The magnetization curve of the spin-½ Heisenberg comb on a J₁–J₂ backbone

Each cell n ∈ ℤ has spins aₙ and bₙ of length ½ (ħ = 1), and

H = H₀ − h Sᶻ_total, with H₀ = Σₙ [aₙ·aₙ₊₁ + aₙ·bₙ − aₙ·aₙ₊₂].

Bound M, the ground state's Sᶻ per cell, for h ≥ 0.

Bounds on energies, M and h are rounded outwards (lower ones down, upper ones up). Widths come from the printed bounds.

Let e(h) be the ground-state energy per cell. At h = 1.75, the translates of

K = 0.5 a₁·a₂ + 0.5 a₂·a₃ + 0.5 a₁·b₁ + 0.5 a₂·b₂ − a₁·a₃ − 0.5 aᶻ₁ − aᶻ₂ − 0.25 aᶻ₃ − bᶻ₁ − 0.75 bᶻ₂

add up to H. The lowest sectors of K begin at −1.214 for total Sᶻ = −½ (10 states), −1.711 for ½ (10), −1.7972 for 3/2 (5) and −1.5 for 5/2 (1). The lowest is a root of 64λ⁴ + 272λ³ + 400λ² + 238λ + 47. So e(1.75) ≥ −1.798.

Below, L ≤ e comes in the same way from clusters of up to nine spins, with the best added operator that cancels between translates. These are separate certificates, which are not printed, and L(1.75) = −1.707 improves on the bound from K. A matrix-product state with ⟨H₀⟩ ≤ ε and magnetization m (both rounded safely) gives e ≤ U = ε − hm, rounded up. Reversing all spins shows that M ≥ 0 for h > 0. A ground state at h is a trial state at h′, so (h′ − h)M ≤ U(h) − L(h′), and the best h′ on each side gives the last column. A cluster certificate proves M = 1 for h > 2.619.

h | ε | m | U | L | proved M
0 | −0.9895 | 0 | −0.9895 | −1.029 | within ±0.16
0.25 | −0.9712 | 0.103 | −0.9969 | −1.029 | 0 to 0.32
0.5 | −0.9083 | 0.2721 | −1.0443 | −1.076 | 0.06 to 0.47
0.75 | −0.8277 | 0.4025 | −1.1295 | −1.161 | 0.21 to 0.56
1 | −0.7539 | 0.4879 | −1.2418 | −1.282 | 0.33 to 0.63
1.25 | −0.6889 | 0.5458 | −1.3711 | −1.407 | 0.42 to 0.68
1.5 | −0.6094 | 0.6036 | −1.5148 | −1.556 | 0.47 to 0.73
1.75 | −0.5072 | 0.6664 | −1.6734 | −1.707 | 0.53 to 0.81
2 | −0.3778 | 0.7353 | −1.8484 | −1.876 | 0.58 to 0.86
2.25 | −0.2124 | 0.8131 | −2.0418 | −2.075 | 0.66 to 0.92
2.5 | 0.018 | 0.9098 | −2.2565 | −2.274 | 0.76 to 0.98
2.75 | 0.25 | 1 | −2.5 | −2.5 | 1

The trial magnetization rises at every step of this grid until it saturates.

At h = 1.25, the rows 0.75 and 1.75 give (−1.161 + 1.3711)/0.5 ≤ M ≤ (−1.3711 + 1.707)/0.5. That interval depends on the cluster (a run of sites in the order a₁, b₁, a₂, …) as follows. The row a₁…a₃ beats the −1.798 of K on the same cluster, because K has only simple weights and no other added operator.

best of up to three clusters of each length, by the sum of both L | L(0.75) | L(1.75) | M(1.25) | width, as a part of saturation | time
a₁…a₃ | −1.225 | −1.796 | 0.29 to 0.85 | 56% | 0.1 s
a₁…b₃ | −1.211 | −1.79 | 0.32 to 0.84 | 52% | 0.2 s
a₁…a₄ | −1.204 | −1.721 | 0.33 to 0.70 | 37% | 0.3 s
a₁…b₄ | −1.202 | −1.718 | 0.33 to 0.70 | 37% | 0.6 s
first table (up to 9 spins) | −1.161 | −1.707 | 0.42 to 0.68 | 26% | 5 s

The rounded table can't prove an exactly flat plateau, but it limits how wide one can be. A state of magnetization M has ⟨H₀⟩ ≥ L + hM for every row of the first table. To be a ground state it must lie at or below every trial energy, which is possible only between the fields listed here for chosen values of M.

M | ⟨H₀⟩ ≥ | lowest h | highest h
0 | −1.029 | 0 | (−0.9083 + 1.029)/0.2721 ≤ 0.45
1/2 | −0.782 | (−0.782 + 0.9083)/(0.5 − 0.2721) ≥ 0.55 | (−0.5072 + 0.782)/(0.6664 − 0.5) ≤ 1.66